Bounds on ground-state correlations in the Hubbard model on a branched chain with three sites per cell at n = 2/3

Spin-½ electrons move on an infinite one-dimensional lattice with sites A, B and C in each cell. Each cell's bonds, with the far end's cell offset in brackets, are of three types:
  α: A–B
  β: A–C
  γ: B–B(1)
Coordination numbers are 2 for A, 3 for B, and 1 for C.

  H = −Σ_bonds t T_ij + Σ_sites U d_i,

with T_ij = Σ_σ (c†_iσ c_jσ + h.c.), n_i = n_i↑ + n_i↓ and d_i = n_i↑ n_i↓. Here t = 1 and U = 2. There are n = 2/3 electrons per site, or 2 per cell, and e is the ground-state energy per site. What can be proved about ⟨d(A0)⟩ and ⟨n(A0)⟩ and about other local means, in any ground state averaged over the translations and point symmetries of H? Sites are named by position, so B1 is site B of cell 1.

Bounds and proved ranges are rounded outwards (lower ends down, upper ends up). Percentages and ratios come from the printed numbers.

Averaging also over spin rotations changes none of the means bounded here. The state's expectation values (moments) have the given density, and obey four more kinds of constraint. Minimizing and maximizing a mean over all symmetric moments that do so is a semidefinite program, whose dual certifies the range.

Positivity: ⟨O†O⟩ ≥ 0 for every O on one bond, and for all linear combinations of the following. Operators are taken from windows: those of radius 0 to 4, counted in bonds, around the site C0 hold 1, 2, 3, 5 and 9 sites. The largest supplies c_i; b_i. That of radius 3 supplies S_i; {n_i, n_i²}; c_i c_i; c†_i c_j; c_i c_j; ñ_i c_j; S_i c_j; c†_i c_j c_j; S_i S_j; S_i c_l; ñ_i c_l. Here a pair i, j is a bond; l is two bonds from i; ñ_i = n_i − 1; b_iσ = (2n_i,−σ − 1)c_iσ; S is the spin. Adjoints and all spin components are included. Positivity is also imposed for all O on the sites A0 B0 C0, A0 B0 B1 and B0 B1 B2. These involve 598 moments and give e ≥ −0.9178.

Energy: a ground state lies below every trial state. Uncorrelated sites, filled at random so as to minimize just the on-site terms, have energy 0. A Hartree–Fock state in a doubled cell (local spins up to 0.14, hardly any net spin) gives e ≤ −0.8546. Matrix-product states of bond dimension 16, 40 and 100 give e ≤ −0.8952, −0.9018 and −0.9022. So the moments' energy is held below −0.9022.

Stationarity: ⟨[H, O]⟩ = 0 for every number-conserving O. A search among O of low degree gave 38 independent equations with no new moments, raising the bound to −0.9158. Of six simple examples, the three most violated without stationarity follow. We write P_ij = c†_i↑ c†_i↓ c_j↓ c_j↑ + h.c., X_ij = Σ_σ (c†_iσ c_jσ + h.c.) n_i,−σ, Y_ij = Σ_σ (c†_iσ c_jσ + h.c.)(n_i,−σ − n_j,−σ)², S_ij = ½ c†_i σ c_j + h.c. (σ being the Pauli matrices) and R_kij = c†_k↑ c†_k↓ (c_i↓ c_j↑ + c_j↓ c_i↑) + h.c.
O = Σ_σ c†_iσ c_jσ − h.c., with i = B0, j = A0, gives after merging equivalent terms
  −2⟨n(A0)⟩ + 2⟨n(B0)⟩ − 2⟨X(A0,B0)⟩ + 2⟨X(B0,A0)⟩ + ⟨T(B0,C0)⟩ − 2⟨T(A0,B1)⟩ = 0.
From the best trial state's unrounded means these terms are about −1.51, 1.38, −0.81, 0.69, 0.78 and −0.53, which cancel to two decimals. Without stationarity, the moments found at the lowest and highest ⟨d(A0)⟩ make it 0.57 and −0.65.
O = Σ_σ n_i,−σ c†_iσ c_jσ − h.c., with i = A0, j = B0, gives after merging equivalent terms
  4⟨d(A0)⟩ − ⟨n(A0) n(B0)⟩ + 4⟨S(A0)·S(B0)⟩ + 2⟨P(A0,B0)⟩ + ⟨X(A0,B0)⟩ − ⟨X(B0,A0)⟩ + ⟨Y(A0,B0)⟩ + 2⟨X(A0,B1)⟩ − 0.5⟨n(A0) T(B0,C0)⟩ + 2⟨S(A0)·S(B0,C0)⟩ + ⟨R(A0,B0,C0)⟩ = 0.
From the best trial state's unrounded means these terms are about 0.382, −0.389, −0.666, 0.213, 0.407, −0.347, 0.674, 0.194, −0.163, −0.650 and 0.345, which cancel to three decimals. Without stationarity, the moments found at the lowest and highest ⟨d(A0)⟩ make it −0.57 and 0.65.
O = Σ_σ c†_iσ c_jσ − h.c., with i = C0, j = A0, gives after merging equivalent terms
  −2⟨n(A0)⟩ + 2⟨n(C0)⟩ − 2⟨X(A0,C0)⟩ + 2⟨X(C0,A0)⟩ + ⟨T(B0,C0)⟩ = 0.
From the best trial state's unrounded means these terms are about −1.5124, 1.1050, −0.8353, 0.4660 and 0.7767, which cancel to four decimals. Without stationarity, the moments found at the lowest and highest ⟨d(A0)⟩ make it 0.50 and −0.59.

Stability: the state is a ground state of H − μN for some chemical potential μ, so ⟨O†[H − μN, O]⟩ ≥ 0. This is imposed for linear combinations of one-site operators from the window of radius 3. Since μ is unknown, they have to conserve N. For Hermitian O it is the sum rule ⟨[O, [H, O]]⟩ ≥ 0:
  O = d(A0) gives ⟨X(A0,B0)⟩ + ⟨X(A0,C0)⟩ ≥ 0;
  O = n(A0) gives ⟨T(A0,B0)⟩ + ⟨T(A0,C0)⟩ ≥ 0.

The table has the proved ranges as constraints are added, and then as some are weakened again.
constraints | ⟨d(A0)⟩ | ⟨n(A0)⟩ | seconds
single bonds and energy | 0.0000 to 0.4386 | 0.086 to 1.327 | 0.1
positivity and energy | 0.0317 to 0.1486 | 0.567 to 0.880 | 3
+ stationarity | 0.0682 to 0.1046 | 0.679 to 0.783 | 3
+ stability | 0.0682 to 0.1046 | 0.679 to 0.783 | 3
all four, with the mean-field ceiling −0.8546 | 0.0395 to 0.1271 | 0.594 to 0.823 | 3
no energy ceiling | 0.0000 to 0.4872 | 0.117 to 1.109 | 2
no energy ceiling and no stability | 0.0000 to 0.5159 | 0.079 to 1.212 | 2
For ⟨d(A0)⟩, stationarity narrows the range by 69%. With no ceiling it is 13 times as wide, and there stability cuts 5.6% of the range. For ⟨n(A0)⟩, stationarity narrows the range by 67%. With no ceiling it is 9.5 times as wide, and there stability cuts 12% of the range.

With all constraints, the proved ranges are these, beside uncertified values.
mean | bonds apart | proved range | best trial state | mean field
⟨n(A0)⟩ | 0 | 0.679 to 0.783 | 0.756 | 0.746
⟨n(C0)⟩ | 0 | 0.524 to 0.584 | 0.553 | 0.545
⟨n(B0)⟩ | 0 | 0.661 to 0.763 | 0.691 | 0.709
⟨d(A0)⟩ | 0 | 0.0682 to 0.1046 | 0.0956 | 0.1358
⟨d(C0)⟩ | 0 | 0.015 to 0.037 | 0.029 | 0.053
⟨d(B0)⟩ | 0 | 0.062 to 0.109 | 0.078 | 0.121
⟨T(A0,C0)⟩ | 1 | 1.107 to 1.245 | 1.208 | 1.219
⟨T(A0,B0)⟩ | 1 | 0.954 to 1.220 | 1.137 | 1.145
⟨T(B0,B1)⟩ | 1 | 0.654 to 0.974 | 0.768 | 0.822
⟨S(B0)·S(B1)⟩ | 1 | −0.152 to −0.017 | −0.071 | −0.068
⟨S(A0)·S(B0)⟩ | 1 | −0.203 to −0.108 | −0.166 | −0.126
⟨S(A0)·S(C0)⟩ | 1 | −0.198 to −0.104 | −0.174 | −0.125
⟨n(B0) n(B1)⟩ | 1 | 0.336 to 0.534 | 0.412 | 0.418
⟨n(A0) n(C0)⟩ | 1 | 0.183 to 0.281 | 0.251 | 0.198
⟨n(A0) n(B0)⟩ | 1 | 0.361 to 0.439 | 0.389 | 0.361
⟨P(A0,B0)⟩ | 1 | 0.069 to 0.125 | 0.106 | 0.160

The sign of the spin correlation is antiferromagnetic for ⟨S(B0)·S(B1)⟩, ⟨S(A0)·S(B0)⟩ and ⟨S(A0)·S(C0)⟩. The ranges prove, for instance, ⟨n(A0)⟩ > ⟨n(C0)⟩, ⟨n(B0)⟩ > ⟨n(C0)⟩, ⟨d(A0)⟩ > ⟨d(C0)⟩ and ⟨d(B0)⟩ > ⟨d(C0)⟩. They exclude the mean-field value of ⟨d(A0)⟩, ⟨d(C0)⟩, ⟨d(B0)⟩ and ⟨P(A0,B0)⟩. The energy itself is known to 1.5% of the 0.9022 gained over the uncorrelated sites: −0.9158 ≤ e ≤ −0.9022.